How much frustration a ferromagnet on a six-coordinated tetragonal net survives, J = (−1, −1, J₃)

Spins 1/2 sit on an infinite six-coordinated tetragonal net. Its 3D cell has four sites (A1 to A4), and A4(0,0,1) is A4 shifted by (0,0,1) cells. Each cell's twelve bonds form three symmetry classes:
class 1, J₁ = −1: A1–A2, A1–A4(0,0,1), A2–A3, A3–A4 (making chains)
class 2, J₂ = −1: A1–A2(−1,0,1), A1–A4(0,1,0), A2–A3(0,1,1), A3–A4(1,0,1) (making chains)
class 3, J₃ > 0: A1–A1(1,0,0), A2–A2(0,1,0), A3–A3(1,0,0), A4–A4(0,1,0) (making chains)
H = Σ J Sᵢ·Sⱼ counts each bond once, with ħ = 1. Bound J₃*, the largest J₃ at which the fully polarized state is a ground state.

Bounds are rounded outwards (lower ones down, upper ones up), and a tiny safety margin can shift even round values. Gaps and percentages come from the printed bounds.

Let p₁, p₂, p₃ average the singlet projector Π = 1/4 − S·S by class. A cell's energy exceeds the polarized state's by 4p₁ + 4p₂ − 4J₃p₃. Three spins obey aΠ₁₂ + bΠ₂₃ ≥ Π₁₃/(1/a + 1/b) for a, b > 0, like conductances in series. The path A1–A4(0,0,1)–A3(0,0,1)–A2(0,0,1)–A1(1,0,0) spans a class-3 bond. Sharing each ferromagnetic coupling among that path's symmetry copies gives 1/3 to each of its three class-1 bonds and 1 to its one class-2 bond. So J₃* ≥ 1/(3 × 3 + 1) = 1/10.

To test a magnon, tilt the spins by small angles proportional to u = 5, 7, 5, 0 on A1, A2, A3, A4, changing sign with each step along the first, second or third axis. A bond's Π is then proportional to (Δu)², and by class Σ(Δu)² is 2 × 2² + 2 × 5² = 58, 2 × 2² + 2 × 5² = 58 and 2 × 10² + 14² = 396. So J₃* ≤ (58 + 58)/396 = 29/99 < 0.293.

This optimized state lies below the polarized one for J₃ over its entry, by interval arithmetic.
state | J₃* ≤
one magnon, with Bloch phases (180°, 180°, 141°) per cell | 0.231
A search for compact bound states of two, three or four magnons found none that beats one magnon.

Spread the coefficients of 4p₁ + 4p₂ − 4J₃p₃ over a cluster to make an operator W, perhaps with added terms whose weights cancel over equivalent places. If W ≥ 0, then summing its symmetry copies shows that no state lies below the polarized one, so J₃* ≥ J₃. Here are six of 50 clusters tried with tuned weights, each the best trade-off of bound and simplicity in its size range, except V, picked as a weaker contrast:
I, a pentagon with one of its 20 neighbours: A1, A2, A3, A4(1,0,1), A1(1,0,0), A4(0,0,1)
II, a hexagon with three of its 24 neighbours: A1, A2, A2(0,1,0), A1(0,1,0), A2(−1,1,1), A2(−1,0,1), A4(0,1,1), A3(0,1,1), A3(−1,1,1)
III, a hexagon with five of its 24 neighbours: A1, A1(−1,0,0), A2(−1,0,0), A1(0,0,−1), A4, A4(0,1,0), A3(−1,0,0), A3, A2, A4(0,0,1), A1(1,0,−1)
IV, a hexagon with seven of its 24 neighbours: A1, A1(−1,0,0), A2(−1,0,0), A1(0,0,−1), A4, A4(0,1,0), A3(−1,0,0), A3, A2, A4(0,0,1), A3(0,1,0), A2(0,0,−1), A1(1,0,−1)
V, a hexagon with seven of its 24 neighbours: A1, A2, A2(0,1,0), A1(1,1,−1), A4(1,1,0), A1(1,0,0), A3(0,1,0), A4(0,1,0), A3(1,1,0), A1(1,0,−1), A4(1,0,0), A1(0,1,−1), A2(1,0,0)
VI, a hexagon with eight of its 24 neighbours: A1, A1(−1,0,0), A2(−1,0,0), A1(0,0,−1), A4, A4(0,1,0), A3(−1,0,0), A3, A2, A4(0,0,1), A3(0,1,0), A2(0,0,−1), A1(1,0,−1), A1(0,−1,0)
The table has the best J₃ at which a search by Newton's method certified each, to 0.001, with the number of free weights in brackets.
cluster | sites | equal weights | tuned weights | added pair terms | added four-site terms | gap relative to 0.231 | seconds
I | 6 | 0.076 | 0.099 (3) | 0.099 (4) | none free | 57% | 0.3
II | 9 | 0.067 | 0.099 (8) | 0.146 (17) | 0.147 (32) | 36% | 3
III | 11 | 0.129 | 0.153 (12) | 0.157 (31) | not run | 32% | 7
IV | 13 | 0.143 | 0.157 (15) | 0.165 (47) | not run | 29% | 34
V | 13 | 0.042 | 0.099 (14) | 0.161 (47) | not run | 30% | 53
VI | 14 | 0.138 | 0.161 (16) | 0.170 (56) | not run | 26% | 38

At J₃ = 0.15, number the sites of III from 1 to 11 and share out these weights evenly:
Π, class 1, total 4: 0.53 over 1–9; 0.55 over 1–10; 0.07 over 2–3; 0.61 over 3–7; 0.69 over 4–5; 0.81 over 5–8; 0.74 over 8–9
Π, class 2, total 4: 0.43 over 1–6; 1.37 over 3–4; 1.67 over 7–10; 0.53 over 9–11
Π, class 3, total −0.6: −0.03 over 1–2; −0.15 over 4–11; −0.13 over 5–6; −0.29 over 7–8
Interval Cholesky factorization proves W ≥ 0.0091 outside the polarized multiplet, where it vanishes, so J₃* ≥ 0.15. The table's 0.153 comes from a separate certificate at that J₃, with the weights tuned to seven decimals.

The best lower bound is the table's entry for VI with added pair terms, whose certificate isn't printed. So 0.170 ≤ J₃* ≤ 0.231. Cluster VI closes 53% of the distance from 0.1 to 0.231. No state tried beats the single magnon's 0.231, but the bounds leave room for one.